Whole electrons as constraints: sextet FeS⁺ as its bond stretches, (11e, 9o)

The bond length is set to r = 2.03, 4.1, 5.1 and 6.5 Å. At each point H is the Coulomb Hamiltonian of 11 electrons in the 9 active orbitals of a ⁶A₁ CASSCF/cc-pVDZ solution, with 15 inner orbitals (9 a₁, 3 b₁, 3 b₂) kept full. This finite model is defined by its integrals in double precision, and its lower bounds say nothing about the continuum.

The active orbitals are rotated to diagonalize their Löwdin population on one side of the bond, A (Fe), assigned to A if that exceeds ½, and made natural within each side. At 6.5 Å, A has orbitals 1, 2, 3, 4, 5 and 6 of these (C2v labels):
1 (a₂): Fe 3dδ
2 (a₁): Fe 4sσ
3 (a₁): Fe 3dσ
4 (a₁): Fe 3dδ
5 (b₁): Fe 3dπ
6 (b₂): Fe 3dπ
7 (a₁): S 3pσ
8 (b₁): S 3pπ
9 (b₂): S 3pπ

E(r) is H's lowest sextet eigenvalue, in millihartree (mEh) from −1659.745 hartree, and the stretching energy is E(6.5 Å) − E(2.03 Å). Do the density-matrix lower bounds share out fractions of an electron, and what does it buy to forbid that?

Energy bounds are rounded outwards (lower ones down, upper ones up). The gaps and percentages that follow come from the printed numbers.

⟨H⟩ is linear in the one- and two-electron density matrices (the moments), so its minimum under conditions that every state obeys is a lower bound, here certified in interval arithmetic. The minimizing moments are called the optimum. With annihilators a, occupations n = a†a and their total N, ⟨B†B⟩ ≥ 0 for any linear combination B of monomials aa (D), a†a† (Q) or a†a (G). For aaa (T1) or a†aa (T2), the three-electron terms cancel in ⟨B†B + BB†⟩ ≥ 0. T2′ is ⟨B†B + CC†⟩ ≥ 0, where C is of type a†aa and B adds single annihilators to it. The moments are averaged over the sextet (Ψ's below, too), and obey the sum rules ⟨S²⟩ = 35/4 and ⟨X(N − 11)⟩ = 0 for X = 1 or a†a.

A count K, meaning a sum of occupations with integer coefficients, has integer eigenvalues, so ⟨(K − j)(K − j − 1)⟩ ≥ 0 for every whole j. This cut is linear in the moments. It says that if ⟨K⟩ has the fractional part f, then K's variance is at least f(1 − f), where G only asks for 0.

Full CI gives a numerically exact trial state Ψ, and a stretching energy of 36.99 mEh. Each lower bound below is followed by its gap to the trial energy, as a share of that. N_A counts the active electrons on A, and is listed by its mean and variance (rounded and uncertified). A ! marks a variance that no state could have.
r | E ≤ | N_A in Ψ | E ≥ by DQG | its N_A | E ≥ by DQG+T1+T2′ | its N_A
2.03 Å | −0.41 | 6.550, 0.380 | −35.0 (94%) | 6.611, 0.285 | −9.68 (25%) | 6.579, 0.342
4.1 Å | 28.84 | 7.010, 0.010 | −3.2 (87%) | 7.045, 0.013 ! | 12.67 (44%) | 7.018, 0.010 !
5.1 Å | 33.86 | 7.001, 0.001 | −1.7 (96%) | 7.095, 0.002 ! | 14.56 (52%) | 7.081, 0.001 !
6.5 Å | 36.58 | 7.000, 0.000 | −3.5 (108%) | 7.129, 0.000 ! | 12.8 (64%) | 7.119, 0.000 !
So at 6.5 Å, DQG and DQG+T1+T2′ share the charge between the sides as no state or mixture of states could.

At 6.5 Å, Ψ has the leading weights |211111211⟩ 1.00 (digits are occupations), and the mean occupations 2.00, 1.00, 1.00, 1.00, 1.00, 1.00, 2.00, 1.00, 1.00. The DQG optimum has 1.25, 1.00, 1.21, 1.22, 1.22, 1.22, 1.79, 1.04, 1.04. A search over coefficients 0 and ±1 now adds, at first one at a time, cuts that are violated by over 0.001 (n with no arrow counts both spins). Each line describes the optimum under the cuts above it, only the first few are shown, and a sum marked ≈ was taken before rounding. From DQG, each line's cut is the best of up to six tried, except an opening one for N_A.

From DQG, where E ≥ −3.5:
K = N_A = n₁ + n₂ + n₃ + n₄ + n₅ + n₆ has the mean 7.129 and the variance 0.000, below 0.129×0.871 = 0.112 (in Ψ, 7.000 and 0.000). Imposing ⟨(K − 7)(K − 8)⟩ ≥ 0 gives E ≥ 5.1, with 21% of the gap closed.
K = n₁ + n₄ has the mean 2.419 and the variance 0.018, below 0.419×0.581 = 0.243 (in Ψ, 3.000 and 0.000). Imposing ⟨(K − 2)(K − 3)⟩ ≥ 0 gives E ≥ 10.3, with 34% of the gap closed so far.
K = n₃ + n₅ has the mean 2.401 and the variance 0.078, below 0.401×0.599 = 0.240 (in Ψ, 2.000 and 0.000). Imposing ⟨(K − 2)(K − 3)⟩ ≥ 0 gives E ≥ 11.6, with 38% of the gap closed so far.
K = n₃ + n₆ has the mean 2.400 and the variance 0.079, below 0.400×0.600 = 0.240 (in Ψ, 2.000 and 0.000). Imposing ⟨(K − 2)(K − 3)⟩ ≥ 0 gives E ≥ 13.7, with 43% of the gap closed so far.

From DQG+T1+T2′, where E ≥ 12.8:
K = N_A = n₁ + n₂ + n₃ + n₄ + n₅ + n₆ has the mean 7.119 and the variance 0.000, below 0.119×0.881 = 0.105 (in Ψ, 7.000 and 0.000). Imposing ⟨(K − 7)(K − 8)⟩ ≥ 0 gives E ≥ 20.19, with 31% of the gap closed.
K = n₁ + n₄ has the mean 2.443 and the variance 0.092, below 0.443×0.557 = 0.247 (in Ψ, 3.000 and 0.000). Imposing ⟨(K − 2)(K − 3)⟩ ≥ 0 gives E ≥ 20.92, with 34% of the gap closed so far.

At 4.1 Å, the orbitals are 1 [Fe 3dδ, a₂], 2 [Fe 4sσ, a₁], 3 [Fe 3dπ, b₁], 4 [Fe 3dπ, b₂], 5 [Fe 3dσ, a₁], 6 [Fe 3dδ, a₁], 7 [S 3pσ, a₁], 8 [S 3pπ, b₁] and 9 [S 3pπ, b₂], with the first 6 on A. Ψ has the leading weights |211111211⟩ 0.990, |221111111⟩ 0.010, and the mean occupations 2.00, 1.01, 1.00, 1.00, 1.00, 1.00, 1.99, 1.00, 1.00. The DQG optimum has 1.23, 1.02, 1.20, 1.20, 1.19, 1.21, 1.94, 1.01, 1.01.

From DQG, where E ≥ −3.2:
K = N_A = n₁ + n₂ + n₃ + n₄ + n₅ + n₆ has the mean 7.045 and the variance 0.013, below 0.045×0.955 = 0.043 (in Ψ, 7.010 and 0.010). Imposing ⟨(K − 7)(K − 8)⟩ ≥ 0 gives E ≥ −2.7, with 1.6% of the gap closed.
K = n₁ + n₆ has the mean 2.422 and the variance 0.018, below 0.422×0.578 = 0.244 (in Ψ, 3.000 and 0.000). Imposing ⟨(K − 2)(K − 3)⟩ ≥ 0 gives E ≥ 2.5, with 18% of the gap closed so far.
K = n₃ + n₅ has the mean 2.393 and the variance 0.084, below 0.393×0.607 = 0.239 (in Ψ, 2.000 and 0.000). Imposing ⟨(K − 2)(K − 3)⟩ ≥ 0 gives E ≥ 3.6, with 21% of the gap closed so far.
K = n₄ + n₅ has the mean 2.393 and the variance 0.081, below 0.393×0.607 = 0.239 (in Ψ, 2.000 and 0.000). Imposing ⟨(K − 2)(K − 3)⟩ ≥ 0 gives E ≥ 5.4, with 27% of the gap closed so far.

From DQG+T1+T2′, where E ≥ 12.67:
K = N_A = n₁ + n₂ + n₃ + n₄ + n₅ + n₆ has the mean 7.0181 and the variance 0.0104, below 0.0181×0.9819 = 0.0178 (in Ψ, 7.0102 and 0.0101). Imposing ⟨(K − 7)(K − 8)⟩ ≥ 0 gives E ≥ 12.74, with 0.4% of the gap closed.
K = n₁ + n₆ has the mean 2.449 and the variance 0.091, below 0.449×0.551 = 0.247 (in Ψ, 3.000 and 0.000). Imposing ⟨(K − 2)(K − 3)⟩ ≥ 0 gives E ≥ 13.47, with 4.9% of the gap closed so far.

The lower bounds after up to 73 such cuts each (at most 12 a round), with the share of each gap that the cut for N_A alone closes, and that all of them close (– if the search found none violated by over 0.001 at the start, or there was no gap):
r | DQG and cuts | N_A alone | all cuts | DQG+T1+T2′ and cuts | N_A alone | all cuts
2.03 Å | −30.0 (80%) | – | 14% | −8.16 (21%) | – | 16%
4.1 Å | 5.6 (63%) | 1.6% (E ≥ −2.7) | 27% | 14.21 (40%) | 0.4% (E ≥ 12.74) | 9.5%
5.1 Å | 10.9 (62%) | 12% (E ≥ 2.4) | 35% | 18.99 (40%) | 15% (E ≥ 17.54) | 23%
6.5 Å | 13.8 (62%) | 21% (E ≥ 5.1) | 43% | 21.65 (40%) | 31% (E ≥ 20.19) | 37%

At 6.5 Å, DQG with cuts (11 s, the whole search included) is tighter than DQG+T1+T2′ without (5.7 s). In this orbital space the stretching energy is at least −3.5 − (−0.41) = −3.09 mEh by DQG, and at least 21.65 − (−0.41) = 22.06 by DQG+T1+T2′ and cuts.